Bound states of a tree with three attractive vertices and two leads

The wires are AD, DF, IJ, JL, JM of length 1; AB, AC, BE, EG, EH, FI, IK of length 2. Half-infinite leads start at B and L. A continuous ψ has the energy ∫ψ′² + Σαψ(vertex)², with α = −1/2 at G, H and I; α = 0 at A, C, E, K and M; α = 1 at F; α = 2 at J and L; α = 3 at B and D. Count the levels λ = −κ² below the continuum, and bound them.

Bounds on λ and κ are rounded outwards (lower ones down, upper ones up), and for the supersolution κ coth κℓ is rounded down and κ/sinh κℓ up. Percentages and factors come from the printed bounds, and are rounded up.

For given vertex values, named after the vertices, the least energy is approached with ψ linear on the wires and nearly constant on the leads:

2A² + 4B² + C²/2 + 5D² + 3E²/2 + 5F²/2 + 3I²/2 + 5J² + K²/2 + 3L² + M² − AB − AC − 2AD − BE − 2DF − EG − EH − FI − 2IJ − IK − 2JL − 2JM
= (1/2)(C − A)² + (1/2)(K − I)² + 3(L − J/3)² + (M − J)² + (11/3)(J − 3I/11)² + (8/11)(I − 11F/16)² + (69/32)(F − 32D/69)² + (313/69)(D − 69A/313)² + (801/626)(A − 313B/801)² + (6095/1602)(B − 801E/6095)² + (8742/6095)(E − 6095G/17484 − 6095H/17484)² − (6095/34968)(G + H)².

With one negative square, there is exactly one negative level. Only twelve squares appear, so there is also a bounded solution at exactly zero energy.

Cutting every wire at its midpoint lowers all levels, and forcing ψ = 0 at a vertex's neighbours raises the lowest. Either way, each attractive vertex is left at the centre of a star, whose κ solves one equation.

vertex | cut star | pinned star
G, H | κ[tanh(κ)] = 1/2, κ ≤ 0.772 | unbound: Σ1/ℓ = 1/2 ≥ 1/2
I | κ[tanh(κ/2) + 2 tanh(κ)] = 1/2, κ ≤ 0.461 | unbound: Σ1/ℓ = 2 ≥ 1/2

So λ₁ ≥ −0.596. No pinned star binds, though the network does.

For given vertex values, the least energy plus κ²∫ψ² is a quadratic form. Its matrix Q has the diagonal α + κ×(leads) + Σκ coth κℓ and the off-diagonals −κ/sinh κℓ. At κ = 0.54, (κ coth κℓ, κ/sinh κℓ) is (1.095, 0.954) for ℓ = 1; (0.680, 0.415) for ℓ = 2. Rounded down and applied to (1, 1, 1, 1, 9, 1, 21, 21, 1, 1, 1, 1, 1), Q gives

A: 2.455×1 − 0.415×(1 + 1) − 0.954×1 = 0.671
B: 4.900×1 − 0.415×(1 + 9) = 0.75
C: 0.680×1 − 0.415×1 = 0.265
D: 5.190×1 − 0.954×(1 + 1) = 3.282
E: 2.040×9 − 0.415×(1 + 21 + 21) = 0.515
F: 2.775×1 − 0.954×1 − 0.415×1 = 1.406
G: 0.180×21 − 0.415×9 = 0.045
H: 0.180×21 − 0.415×9 = 0.045
I: 1.955×1 − 0.415×(1 + 1) − 0.954×1 = 0.171
J: 5.285×1 − 0.954×(1 + 1 + 1) = 2.423
K: 0.680×1 − 0.415×1 = 0.265
L: 3.635×1 − 0.954×1 = 2.681
M: 1.095×1 − 0.954×1 = 0.141

Such a positive vector with no negative row (a supersolution) makes Q positive semidefinite, so λ₁ ≥ −0.2916. In general Q has one negative pivot for each level below −κ². Take the pivots from A to M.

At κ = 0.531 they are 2.44, 4.81, 0.603, 4.76, 1.99, 2.58, 0.088, 0.00066, 1.88, 4.79, 0.573, 3.43, 0.888, and at 0.53 the negative one is H's −0.0014, so −0.2820 ≤ λ₁ ≤ −0.2809.

Against that upper bound, κ² of the deepest cut star overstates the binding energy by at most a factor of 2.2, and the supersolution, with κ set just above the numerical ground state's, overstates it by at most 3.9%.